Squares of differential operators for a position-dependent mass

(a) On the line, with p = −i d/dx, let H = 4px²p + p² + x⁴ − 2x. Enclose E₀, the infimum of ⟨H⟩.
(b) As in (a), with H = 4px²p + p² + 3x⁴ − 2x.

Bounds are rounded outwards (lower ones down, upper ones up). Gaps and percentages come from the rounded numbers as printed.

(a) H is real, so take ψ real. Products are reduced by parts: ∫fψψ′ = −½∫f′ψ².

The squares
  ‖x²ψ + (1/2)ψ′ − (1/2)ψ‖² = ⟨(1/4)p² + x⁴ − x² − x + 1/4⟩
  4‖xψ′‖² = ⟨4px²p⟩
  (3/4)‖ψ′ + (10/9)xψ − (5/9)ψ‖² = ⟨(3/4)p² + (25/27)x² − (25/27)x − 65/108⟩
  (2/27)‖xψ − (1/2)ψ‖² = ⟨(2/27)x² − (2/27)x + 1/54⟩
add up to ⟨H − 1/3⟩, so E₀ ≥ 1/3 > 0.33.

Mixing xψ′ into the squares does better:
  ‖x²ψ + (49/25)xψ′ − (3/25)ψ′ + (18/25)ψ‖² = ⟨(2401/625)px²p − (294/625)pxp + (9/625)p² + x⁴ − (111/25)x² + (6/25)x − 558/625⟩
  (99/625)‖xψ′ + (49/33)ψ′ + (350/99)xψ − (32/99)ψ‖² = ⟨(99/625)px²p + (294/625)pxp + (2401/6875)p² + (196/99)x² − (3668/2475)x − 47258/61875⟩
  (7/11)‖ψ′ + (206/105)xψ − (163/525)ψ‖² = ⟨(7/11)p² + (42436/17325)x² − (67156/86625)x − 514181/433125⟩
  (17/1575)‖xψ + (4/5)ψ‖² = ⟨(17/1575)x² + (136/7875)x + 272/39375⟩
These add up to ⟨H − 1773/625⟩, so E₀ ≥ 1773/625 > 2.83.

The state e^(−3(x − 1/4)²/4) has ⟨px²p⟩ = 51/64, ⟨p²⟩ = 3/4, ⟨x⁴⟩ = 355/768 and ⟨x⟩ = 1/4, so E₀ ≤ 51/16 + 3/4 + 355/768 − 1/2 = 2995/768 < 3.90.

So 2.83 ≤ E₀ ≤ 3.90, a gap of 40% of the height above the least value of H's Weyl symbol (2.65). Numerically (uncertified) E₀ ≈ 3.464. On the same scale the lower bounds 0.33 and 2.83 miss it by 118% and 24%, and the upper by 16%.

(b) The squares
  3‖x²ψ + (1/6)ψ′ − (5/12)ψ‖² = ⟨(1/12)p² + 3x⁴ − (5/2)x² − x + 25/48⟩
  4‖xψ′‖² = ⟨4px²p⟩
  (11/12)‖ψ′ + (18/11)xψ − (7/22)ψ‖² = ⟨(11/12)p² + (27/11)x² − (21/22)x − 743/528⟩
  (1/22)‖xψ − (1/2)ψ‖² = ⟨(1/22)x² − (1/22)x + 1/88⟩
add up to ⟨H − 7/8⟩, so E₀ ≥ 7/8 > 0.87.

Mixing xψ′ into the squares does better:
  3‖x²ψ + (17/15)xψ′ − (1/30)ψ′ + (11/30)ψ‖² = ⟨(289/75)px²p − (17/75)pxp + (1/300)p² + 3x⁴ − 8x² + (1/5)x − 253/300⟩
  (11/75)‖xψ′ + (17/22)ψ′ + (30/11)xψ + (4/11)ψ‖² = ⟨(11/75)px²p + (17/75)pxp + (289/3300)p² + (12/11)x² − (28/55)x − 283/825⟩
  (10/11)‖ψ′ + (137/50)xψ − (67/200)ψ‖² = ⟨(10/11)p² + (18769/2750)x² − (9179/5500)x − 105111/44000⟩
  (21/250)‖xψ − (11/84)ψ‖² = ⟨(21/250)x² − (11/500)x + 121/84000⟩
These add up to ⟨H − 1501/420⟩, so E₀ ≥ 1501/420 > 3.57.

The state e^(−x²) has ⟨px²p⟩ = 3/4, ⟨p²⟩ = 1, ⟨x⁴⟩ = 3/16 and ⟨x⟩ = 0, so E₀ ≤ 3 + 1 + 9/16 = 73/16 < 4.57.

So 3.57 ≤ E₀ ≤ 4.57, a gap of 34% of the height above the least value of H's Weyl symbol (2.97). Numerically (uncertified) E₀ ≈ 4.142. On the same scale the lower bounds 0.87 and 3.57 miss it by 110% and 19%, and the upper by 14%.